A wire with nine sharp bends

A hard-walled strip of width 1 has mitred corners. Its centre line comes from infinity, turns 105° left at A, runs 2, turns 90° right at B, runs 1.5, turns 90° right at C, runs 2, turns 135° left at D, runs 2, turns 30° right at E, runs 2.5, turns 30° right at F, runs 3, turns 75° right at G, runs 2, turns 135° left at H, runs 2, turns 90° right at I, and goes on for ever. Bound the eigenvalues λₙ of −∇² below the continuum's edge π².

Bounds are rounded outwards (lower ones down, upper ones up), and the sector's radius is rounded down. Gaps and binding energies come from the printed numbers.

A 45° sector of radius 2.613 fits into the outer corner at D, out to the inner corner. The first zero of J₄ is below 7.589, so λ₁ ≤ (7.589/2.613)² ≤ 8.436, which is already below the edge.

Let the two leads start 1/4 beyond the first and last inner corners. Cut each lead off. A hard wall at the cut raises the levels. A Robin wall with the coefficient κ = √(t − ε), where t is that lead's threshold, can only lower any level that lies below the energy ε. With ε at the edge, finite elements (Lehmann–Goerisch from below, Ritz from above) bracket the count:

lead kept, in widths | Robin levels ≥ | hard levels ≤ | count | time
0 | 6.834, 6.896, 8.093, 9.152, 9.177, 9.866, 10.24 | 6.900, 6.908, 8.803, 9.806, 9.848, 10.22 | 5 to 6 | 0.9 s
1/2 | 6.866, 6.896, 8.356, 9.192, 9.355, 9.866, 10.24 | 6.882, 6.900, 8.594, 9.390, 9.769, 10.12 | 5 to 6 | 0.7 s
3/2 | 6.872, 6.897, 8.458, 9.235, 9.476, 9.866, 10.23 | 6.876, 6.900, 8.484, 9.272, 9.615, 9.917 | 5 to 6 | 0.8 s

Putting ε at each level gives the lower bounds below, and trial tails that decay at the rate κ give the upper ones. Binding is the edge minus the upper bound.

n | κ | lower | upper | binding/edge | gap/binding
1 | 1.73 | 6.87377 | 6.87457 | 30.3% | 0.027%
2 | 1.723 | 6.89799 | 6.89854 | 30.1% | 0.019%
3 | 1.182 | 8.4674 | 8.4716 | 14.2% | 0.30%
4 | 0.7854 | 9.25139 | 9.25226 | 6.26% | 0.14%
5 | 0.5787 | 9.53340 | 9.53433 | 3.40% | 0.28%
6 | 0.03135 | 9.868532 | 9.868593 | 0.010% | 6.0%

So exactly six levels lie below the edge, and the hard walls miss one. By the same method, a lone bend has its lowest level in [9.8597, 9.8599] at 30°, [9.5159, 9.5166] at 75°, [9.1690, 9.1702] at 90°, [8.6429, 8.6454] at 105° and [6.9769, 6.9784] at 135°. So by the upper bounds λ₁ binds 1.04 times as strongly as the sharpest bend alone. The table gives the trial probabilities (uncertified).

n | AB | BC | CD | DE | EF | FG | GH | HI | both ends
1 | <0.1% | <0.1% | <0.1% | <0.1% | <0.1% | 1.2% | 47.3% | 49.3% | 2.2%
2 | 0.2% | 2.6% | 50.4% | 46.3% | 0.5% | <0.1% | <0.1% | <0.1% | <0.1%
3 | 50.5% | 13.4% | 1.8% | 0.9% | <0.1% | <0.1% | <0.1% | <0.1% | 33.4%
4 | 18.7% | 42.3% | 13.1% | 4.3% | 0.5% | <0.1% | <0.1% | <0.1% | 21.1%
5 | <0.1% | <0.1% | <0.1% | <0.1% | 0.5% | 12.2% | 10.0% | 21.7% | 55.6%
6 | <0.1% | <0.1% | 0.1% | 0.5% | 12.2% | 35.2% | 5.5% | 2.2% | 44.3%